Quantum energy of a crystal with the pyrochlore structure at T = 1/10

An infinite crystal has lattice vectors (0, 2, 2), (2, 0, 2) and (2, 2, 0), with A of mass 1 at (0, 0, 0), (0, 1, 1), (1, 0, 1), (1, 1, 0). Each pair along a unit vector n has energy ½κ(n·(u − u′))² in its displacements, with κ = 1 at distance √2 and κ = 1 at distance √6. With ħ and Boltzmann's constant 1, bound W, the excess of the quantum over the classical mean energy per mode.

Bounds are rounded outwards (lower ones down, upper ones up), and the gaps between them come from the printed numbers.

W is the mean of g = T(y coth y − 1), y = 5√x, over the eigenvalues x = ω² of D, the matrix of force constants. As a sum of 2Tx/(x + ν²) over Matsubara frequencies ν, g(x) has derivatives of alternating sign. Since (a − b)² ≤ 2a² + 2b² for each spring, x is at most twice the highest ω² of one atom with the rest clamped, so x ≤ 40/3.

Each site has 18 springs of 1, so its own block of D has eigenvalues 17/3, 17/3, 20/3 and it adds to tr D² 2×(17/3)² + (20/3)² + 18×1 = 380/3.

For k = 0, 1, …, the moments mₖ = ⟨xᵏ⟩ begin 1, 6, 380/9, 8804/27, 32047/12, 11053691/486, 96738109/486. The means of (40/3 − x)xᵏ begin 22/3, 340/9, 2132/9, 543371/324, 6251689/486, 151933313/1458.

A Gauss, Radau or Lobatto rule replaces the spectrum by a few weighted nodes with the same moments up to order K, fixing none, one or both ends of x's range as nodes. The others are the roots of a polynomial that is orthogonal under the weight which vanishes at those ends. The rule integrates a Hermite interpolant of g, whose remainder has one sign, so rules with a node at 0 give lower bounds and the others upper bounds.
K = 1: Lobatto gives (11/20) g(0) + (9/20) g(40/3), so W ≥ 0.776.
   Gauss gives g(6), so W ≤ 1.125.
K = 2: Radau gives (14/95) g(0) + (81/95) g(190/27), so W ≥ 1.045.
   Radau gives (121/135) g(170/33) + (14/135) g(40/3) ≈ 0.928 + 0.179, so W ≤ 1.107.
K = 3: Lobatto gives 0.09816 g(0) + 0.85301 g(533/85) + 0.04883 g(40/3) ≈ 0 + 0.98272 + 0.08427, so W ≥ 1.066.
   Gauss, from the roots of 126x² − 1473x + 3518, gives 0.4690 g(3.346) + 0.5310 g(8.344) ≈ 0.382 + 0.714, so W ≤ 1.096.
K = 4: Radau, from the roots of 253296x² − 3289143x + 9380278, gives 0.036261 g(0) + 0.53870 g(4.2295) + 0.425035 g(8.75589) ≈ 0 + 0.5001 + 0.5863, so W ≥ 1.0864.
   Radau, from the roots of 452016x² − 4883403x + 10555438, gives 0.391165 g(2.98777) + 0.59565 g(7.8158) + 0.01318 g(40/3) ≈ 0.29895 + 0.77306 + 0.02275, so W ≤ 1.0948.

Gaps are relative to the last row's midpoint, W ≈ 1.09, and some odd K are skipped.
K | W ≥ | W ≤ | gap/W
5 | 1.0885 | 1.0935 | 0.46%
6 | 1.0912 | 1.0933 | 0.19%
7 | 1.0917 | 1.0931 | 0.13%
8 | 1.09231 | 1.09296 | 0.060%
10 | 1.09259 | 1.09284 | 0.023%
12 | 1.092693 | 1.092791 | 0.0090%
These rules and 12 exact moments took 3 s. The Wigner–Kirkwood series begins 5 − 4750/81 + 5502500/5103 − 100146875/4536 ≈ −21054, with growing terms. At K = 8, knowing only x ≤ 80/3 gives W ≤ 1.09299, and having no ceiling W ≤ 1.09301, which multiply the gap by 1.0 and 1.1.

The derivatives of √x alternate too, so the K = 12 rules put the zero-point energy per mode at 1.19246 ≤ ⟨ω⟩/2 ≤ 1.19279.